Gap of a valence-bond solid of spin 3

An infinite chain repeats the sites A, B, of spins 3, 3. H = Σhᵢ has P(5) + (1/2)P(6) on AB and P(3) + (1/2)P(4) + (1/3)P(5) + (1/4)P(6) on BA, where P(J) projects two neighbours on total spin J. Bound the bulk gap Δ.

All bounds are rounded outwards (lower ones down, upper ones up). The percentage width comes from the printed bounds, as does the percentage after “at least”, which is rounded down.

The ground state Ω has n = 2, 4 spin-½ singlets on AB, BA, which caps J at 4, 2, and is unique by the AKLT argument. With x = Sᵢ·Sᵢ₊₁:
AB: J = 0, 1, 2, 3, 4, 5, 6 has x = −12, −11, −9, −6, −2, 3, 9, so h = −(x + 12)(x + 11)(x + 9)(x + 6)(x + 2)(7x − 65)/4989600
BA: J = 0, 1, 2, 3, 4, 5, 6 has x = −12, −11, −9, −6, −2, 3, 9, so h = −(x + 12)(x + 11)(x + 9)(313x³ − 3319x² + 3504x + 8532)/17962560

Upper bounds. The single mode ΣuᵢSᵢᶻΩ is orthogonal to Ω. Sᵢᶻ raises a bond's total spin J by at most 1, so the bond costs K|uᵢ − uᵢ₊₁|², with K the product of the top J's probability, the mean squared matrix element and the first penalty. Correlations are ⟨SᵢᶻSⱼᶻ⟩ = (Sᵢ+1)(Sⱼ+1)/3 times −n/(n+2) for each bond between.
bond | J: probability | squared element | K | −n/(n+2)
AB | 0: 3/35, 1: 8/35, 2: 72/245, 3: 9/35, 4: 33/245 | 4 → 5: 10/9 | 22/147 | −1/2
BA | 0: 5/21, 1: 10/21, 2: 2/7 | 2 → 3: 2 | 4/7 | −2/3
For uᵢ = (−1)ⁱ a cell has energy 424/147 and squared norm 112/3, so Δ ≤ 53/686. Optimizing a plane wave that alters Ω's matrix-product tensors on 1, 2 sites (22, 160 parameters, 0.1 s) gives Δ ≤ 0.0673, 0.0419 at a phase per cell of 0. On 1 site, waves with Sᶻ = 0, 1, 2 give 0.0673, 0.0673, 0.180.

On three sites the penalized spins of the two bonds overlap by 6j symbols. The lowest sectors of h₁ + h₂ with several states in which both bonds can be penalized:
sites | total spin | bond spins | overlaps | least nonzero level
ABA | 2 | 5 × 3,4,5 | [[√77/21,1/7,1/42]] | 10584E⁴ − 29988E³ + 28030E² − 10661E + 1419 = 0, E = 0.3328
ABA | 3 | 5,6 × 3,4,5,6 | [[√77/14,17√11/154,3/28,√143/924], [√91/42,3√13/154,√143/924,1/924]] | 0.1876
ABA | 4 | 5,6 × 3,4,5,6 | [[√455/42,13√429/462,23/84,√55/132], [√1001/66,√195/66,√55/132,1/132]] | 0.03298
ABA | 5 | 5,6 × 3,4,5,6 | [[0,2√11/11,1/2,√110/66], [√2002/66,3√10/22,√110/66,1/33]] | 0.2402
ABA | 6 | 5,6 × 3,4,5,6 | [[−√14/6,1/√22,2/3,2√33/33], [√462/33,3√6/11,2√33/33,1/11]] | 52272E⁴ − 187308E³ + 216842E² − 93571E + 12801 = 0, E = 0.2653
ABA | 7 | 5,6 × 4,5,6 | [[−2√11/11,1/2,√187/22], [2√17/11,√187/22,5/22]] | 23232E³ − 60016E² + 44766E − 8571 = 0, E = 0.2944
BAB has the same least levels as ABA.
Over all sectors, listed or not, the nonzero levels are at least 0.0329 on ABA and BAB. As H² ≥ Σ(hᵢ + hᵢ₊₁)² − Σhᵢ², and h² is at most its largest weight times h, H² ≥ γH holds with γ, set by AB, equal to 0.0329 + 0.0329 − 1, which is not positive.

Lower bounds. Let εₘ be the least nonzero level of m consecutive terms with open ends. Terms more than 1 apart commute, so their products are ≥ 0, and ‖h‖ ≤ 1. Squaring the block and adding its translates, as Knabe did, then gives Δ ≥ (mεₘ − 1)/(m − 1), which no length below makes positive. More flexibly, a semidefinite program makes Σᵢⱼhᵢhⱼ/(m − |i − j|) − γΣhᵢ/m + Y⊗1 − 1⊗Y ≥ 0 on the block, where Y acts on the excited states of m − 1 terms, within each total spin. Over all translates Y cancels and only distant products are missing, so H² ≥ γH and Δ ≥ γ.
m | largest matrix | εₘ ≥ | its total spin and sites | unknowns in Y | γ | seconds
2 | 7 | 0.0329 | 4, ABA | 6 | fails (≈ −0.68) | 0.07
3 | 33 | 0.0288 | 2, ABAB | 182 | fails (≈ −0.096) | 0.5
4 | 189 | 0.0353 | 4, ABABA | 5784 | 0.0116 | 44

What mattered at m = 4. Each version of that inequality is limited by a worst block state (uncertified), whose products at distance 0, 1, … add up to about the best γ, in units of its energy. With Y = 0 it has 15, 35, 35, 15% of its energy on successive terms (averaged over degenerate states), whereas Y forces equal shares, on average over where the block starts.
version | % of its energy in the leading parts of h | products by distance | γ
Y = 0 | AB(5): 44, BA(3): 40, BA(4): 9, AB(6): 5, the rest: 2 | 0.915, −1.176, 0.086, 0.008 | none
no products beyond distance 1 | AB(5): 34, BA(3): 29, BA(4): 20, AB(6): 14, the rest: 3 | 0.810, −1.070 | none
full | AB(5): 38, BA(3): 31, BA(4): 17, AB(6): 12, the rest: 2 | 0.8441, −0.9907, 0.1497, 0.0084 | 0.0116

So 0.0116 ≤ Δ ≤ 0.0419, a width of 72% of the upper bound. The bound from the best explicit u above is too high by at least 84%.